The first gap of a non-separable three-dimensional optical lattice, without searching the zone

An atom in the infinite continuum has H = −(∂x² + 1.5∂y² + ∂z²) + V, of period 2π in each coordinate, with

V = −0.6 C₁ − C₂ − 0.8 C₃ − 0.5 C₄ + 0.5 C₅ + 0.8 C₆ − C₇
C₁ = cos x
C₂ = cos y
C₃ = cos z
C₄ = cos y cos z
C₅ = cos 2z
C₆ = cos x cos 2y
C₇ = cos x cos y cos z

All quantities are dimensionless, and Eₙ(k) is the nth Bloch level. Bound Δ = min E₂(k) − max E₁(k).

Bounds are rounded outwards (lower ones down, upper ones up). Percentages and bounds on Δ come from the printed numbers.

First compare with separable potentials. For factors in [−1, 1], a product falls short of 1 by at most the sum of their shortfalls, and is at most the mean of their squares. Both bounds are exact at the origin:

−1 + cos y + cos z ≤ C₄ ≤ 1/2 + (1/4) cos 2y + (1/4) cos 2z
−1 + cos x + cos 2y ≤ C₆ ≤ 1/2 + (1/4) cos 2x + (1/4) cos 4y
−2 + cos x + cos y + cos z ≤ C₇ ≤ 1/2 + (1/6) cos 2x + (1/6) cos 2y + (1/6) cos 2z
V ≥ V₋ = −1.55 + 0.2 cos x − (1/6) cos 2x − cos y + (61/120) cos 2y − 0.8 cos z + (5/24) cos 2z
V ≤ V₊ = 2.9 − 1.6 cos x + 0.2 cos 2x − 2.5 cos y + 0.2 cos 4y − 2.3 cos z + 0.5 cos 2z

Their bands are sums of one-dimensional bands, whose edges are periodic or antiperiodic levels. Leaving out the constants:

axis | V₋: band 1 starts above | V₋: band 2 starts above | V₊: band 1 ends below
x | −0.026 | 0.348 | −0.716
y | −0.256 | 0.663 | −1.224
z | −0.239 | 0.504 | −1.139

So E₁ ≤ 2.9 − 0.716 − 1.224 − 1.139 = −0.179 and, exciting along x, E₂ ≥ −1.55 + 0.348 − 0.256 − 0.239 = −1.697. These bounds overlap, so they don't decide whether there is a gap.

Next put walls at x, y, z = ±π. Every Bloch state is allowed by free (Neumann) walls, and every state within hard (Dirichlet) walls obeys any Bloch condition. So at all k, E₂ is at least the second free level N₂, and E₁ at most the first hard level D₁. The box's states separate by parity. Term by term V ≥ −(0.6×1 + 1×1 + 0.8×1 + 0.5×1 + 0.5×1 + 0.8×1 + 1×1) = −5.2, and subdividing the cell proves V ≥ v = −2.68.

The factor cosⁿ(x/2) vanishes on the walls, and has ⟨−∂x²⟩ = n²/(8n − 4) and ⟨cos hx⟩ = n!²/[(n − h)!(n + h)!]. The product with n = 2, 2 and 2 has kinetic energy 1/3 + 1/2 + 1/3, and ⟨C₁⟩ = 2/3, ⟨C₂⟩ = 2/3, ⟨C₃⟩ = 2/3, ⟨C₄⟩ = 4/9, ⟨C₅⟩ = 1/6, ⟨C₆⟩ = 1/9 and ⟨C₇⟩ = 8/27. So D₁ ≤ −0.779.

N₂ is the least of the second all-even free level and the other parities' lowest ones.

In large bases of sines and cosines, Ritz's method and a Schur complement, with V ≥ −2.68 on the omitted functions, give:

walls | first function | its energy | lowest level | second level
free | 1 | 0 | [−0.943, −0.942] | [0.480, 0.481]
free | sin(z/2) | 0.65 | [−0.018, −0.017] | –
free | sin(y/2) | 0.875 | [0.326, 0.327] | –
free | sin(x/2) | 0.55 | [−0.12081, −0.12080] | –
free | sin(y/2) sin(z/2) | 1.4 | [0.865, 0.866] | –
free | sin(x/2) sin(z/2) | 1.2 | [0.574, 0.575] | –
free | sin(x/2) sin(y/2) | 1.425 | [1.073, 1.074] | –
free | sin(x/2) sin(y/2) sin(z/2) | 2.075 | [1.696, 1.697] | –
hard | cos(x/2) cos(y/2) cos(z/2) | −0.575 | [−0.82624, −0.82623] | –

So N₂ ≥ −0.12081, from the sin(x/2) level, D₁ ≤ −0.82623, and Δ ≥ 0.70542. Conversely, E₂ ≤ −0.12080 at k = (1/2, 0, 0) and E₁ ≥ −0.82624 at (1/2, 1/2, 1/2), so Δ ≤ 0.70544. Reflected in the walls, a box's states are Bloch states, and here the walls lose nothing within the precision. Smaller bases, with at least one function for each level, fall short of that upper bound on Δ as follows.

kinetic energy up to | free functions | N₂ ≥ | D₁ ≤ | Δ ≥ | relative shortfall | time
1 | 10 | −1.67 | −0.57 | −1.10 | 256% | 32 ms
2.5 | 28 | −0.64 | −0.57 | −0.07 | 110% | 0.1 s
5 | 65 | −0.144 | −0.799 | 0.655 | 7.2% | 39 ms
10 | 158 | −0.1213 | −0.8234 | 0.7021 | 0.47% | 67 ms
20 | 400 | −0.12082 | −0.82613 | 0.70531 | 0.018% | 73 ms
40 | 1050 | −0.12081 | −0.82623 | 0.70542 | 0.0028% | 0.2 s

Moving one pair of walls to 0 and 2π gives N₂ ≥ −0.898 and D₁ ≤ 0.002 for x; N₂ ≥ −0.889 and D₁ ≤ 0.466 for y; N₂ ≥ −0.917 and D₁ ≤ 0.183 for z. Each of these fails to separate the bands.